Which solvable potential comes closest to a sum of two powers?

In the continuum in three dimensions, H = −∇² + V(r) (ħ = 1, mass ½), with V(r) = r − 1/√r. With n radial nodes, bound the levels (n = 0, ℓ = 0), (n = 0, ℓ = 2), (n = 1, ℓ = 1) and (n = 2, ℓ = 0) by pointwise comparison with solvable potentials. Errors, in brackets, are relative to the kinetic energy.

Bounds are rounded outwards (lower ones down, upper ones up). Errors and the gap come from the printed numbers.

Let U be V plus the centrifugal term. If U − W ≥ c everywhere, min–max puts each level above c plus W's level, and U − W ≤ c puts it below. Each c is proved in interval arithmetic, for rounded parameters. Only some of the forms tried are listed. On each side the last is the best, leaving aside any that barely improves on a simpler one. Errors are measured from the middle of the node count's interval.

For n = 0, ℓ = 0, U = r − 1/√r, and a validated node count gives 1.4378 < E < 1.4379, with a kinetic energy near 0.941.
- The Coulomb form, W = s(s − 1)/r² − b/r, has the level −b²/(2n + 2s)². With s = 1 and b = 1.79: W = −1.79/r and U − W ≥ 1.7732, tightest at r ≈ 1.1. Adding −(1.79/2)² ≈ −0.8010 gives E ≥ 0.972 (50%).
- The Pöschl–Teller form, W = α²s(s − 1)/sinh²(αr) − α²b(b + 1) sech²(αr), has the level −α²(b − s − 2n)² if b > s + 2n. With α = 0.52, s = 0.89 and b = 3.08: W = −0.02647216/sinh²(0.52r) − 3.39795456 sech²(0.52r) and U − W ≥ 2.6468, tightest at r ≈ 0.50 and 1.9. Adding −(0.52·2.19)² ≈ −1.2969 gives E ≥ 1.349 (9.4%).
- From below, the search found no gain from moving s away from 1 in the Coulomb form.
- The oscillator form, W = s(s − 1)/r² + b²r², has the level b(4n + 2s + 1). With s = 1 and b = 0.639: W = 0.408321r² and U − W ≤ −0.2341, tightest at r ≈ 1.5. Adding 0.639·3 ≈ 1.9170 gives E ≤ 1.683 (26%).
- The trigonometric Rosen–Morse form, W = s(s − 1)α²/sin²(αr) − bα cot(αr), has the level −b²/(2n + 2s)² + α²(n + s)² inside a wall at π/α. With α = 0.79, s = 1.3 and b = 1.88: W = 0.243399/sin²(0.79r) − 1.4852 cot(0.79r) and U − W ≤ 1.0362, tightest at r ≈ 0.61 and 2.0. Adding 1.027² − (1.88/2.6)² ≈ 0.5319 gives E ≤ 1.569 (14%).
- From above, the search found no gain from moving s away from 1 in the oscillator form.
The gap is 23%. This is how far the two best curves lie from U:
r | 0.35 | 0.75 | 1.3 | 2.1 | 3
probability inside r | 2% | 15% | 47% | 85% | 98%
Pöschl–Teller, below | 0.091 | 0.043 | 0.045 | 0.015 | 0.331
trigonometric Rosen–Morse, above | 0.409 | 0.015 | 0.048 | 0.003 | 0.641

For n = 0, ℓ = 2, U = r − 1/√r + 6/r², and a validated node count gives 3.6275 < E < 3.6276, with a kinetic energy near 1.52.
- Coulomb, with s = 3 and b = 7.08: W = 6/r² − 7.08/r and U − W ≥ 4.699, tightest at r ≈ 2.5. Adding −(7.08/6)² ≈ −1.392 gives E ≥ 3.30 (22%).
- Pöschl–Teller, with α = 0.2, s = 2.75 and b = 12.4: W = 0.1925/sinh²(0.2r) − 6.6464 sech²(0.2r) and U − W ≥ 7.3377, tightest at r ≈ 1.9 and 3.5. Adding −(0.2·9.65)² ≈ −3.7249 gives E ≥ 3.612 (1.0%).
- Oscillator, with s = 3 and b = 0.444: W = 6/r² + 0.197136r² and U − W ≤ 0.657, tightest at r ≈ 2.8. Adding 0.444·7 ≈ 3.108 gives E ≤ 3.77 (9.4%).
- Trigonometric Rosen–Morse, with α = 0.38, s = 3.73 and b = 7.17: W = 1.47041076/sin²(0.38r) − 2.7246 cot(0.38r) and U − W ≤ 2.5661, tightest at r ≈ 1.7 and 3.4. Adding 1.4174² − (7.17/7.46)² ≈ 1.0853 gives E ≤ 3.652 (1.6%).

For n = 1, ℓ = 1, U = r − 1/√r + 2/r², and a validated node count gives 4.2670 < E < 4.2671, with a kinetic energy near 1.73.
- Coulomb, with s = 2 and b = 7.12: W = 2/r² − 7.12/r and U − W ≥ 4.715, tightest at r ≈ 2.5. Adding −(7.12/6)² ≈ −1.408 gives E ≥ 3.30 (56%).
- Pöschl–Teller, with α = 0.21, s = 1.8 and b = 12.1: W = 0.063504/sinh²(0.21r) − 6.990291 sech²(0.21r) and U − W ≥ 7.254, tightest at r ≈ 1.1 and 4.2. Adding −(0.21·8.3)² ≈ −3.03805 gives E ≥ 4.215 (3.0%).
- Oscillator, with s = 2 and b = 0.403: W = 2/r² + 0.162409r² and U − W ≤ 0.982, tightest at r ≈ 3.3. Adding 0.403·9 ≈ 3.627 gives E ≤ 4.61 (20%).
- Trigonometric Rosen–Morse, with α = 0.4, s = 2.71 and b = 6: W = 0.741456/sin²(0.4r) − 2.4 cot(0.4r) and U − W ≤ 2.8138, tightest at r ≈ 1.1 and 4.1. Adding 1.484² − (6/7.42)² ≈ 1.5484 gives E ≤ 4.363 (5.5%).

For n = 2, ℓ = 0, U = r − 1/√r, and a validated node count gives 4.899 < E < 4.900, with a kinetic energy near 1.95.
- Pöschl–Teller, with α = 0.24, s = 0.85 and b = 10.7: W = −0.007344/sinh²(0.24r) − 7.210944 sech²(0.24r) and U − W ≥ 6.701, tightest at r ≈ 0.51 and 4.4. Adding −(0.24·5.85)² ≈ −1.9712 gives E ≥ 4.72 (9.2%).
- Oscillator, with s = 1 and b = 0.37: W = 0.1369r² and U − W ≤ 1.312, tightest at r ≈ 3.9. Adding 0.37·11 ≈ 4.070 gives E ≤ 5.39 (25%).
- Trigonometric Rosen–Morse, with α = 0.42, s = 1.79 and b = 4.73: W = 0.24944724/sin²(0.42r) − 1.9866 cot(0.42r) and U − W ≤ 3.099, tightest at r ≈ 0.72 and 4.6. Adding 1.5918² − (4.73/7.58)² ≈ 2.144 gives E ≤ 5.25 (18%).

By these comparisons, the step from (n = 0, ℓ = 2) up to (n = 1, ℓ = 1) is between 0.56 and 0.76, which proves their order.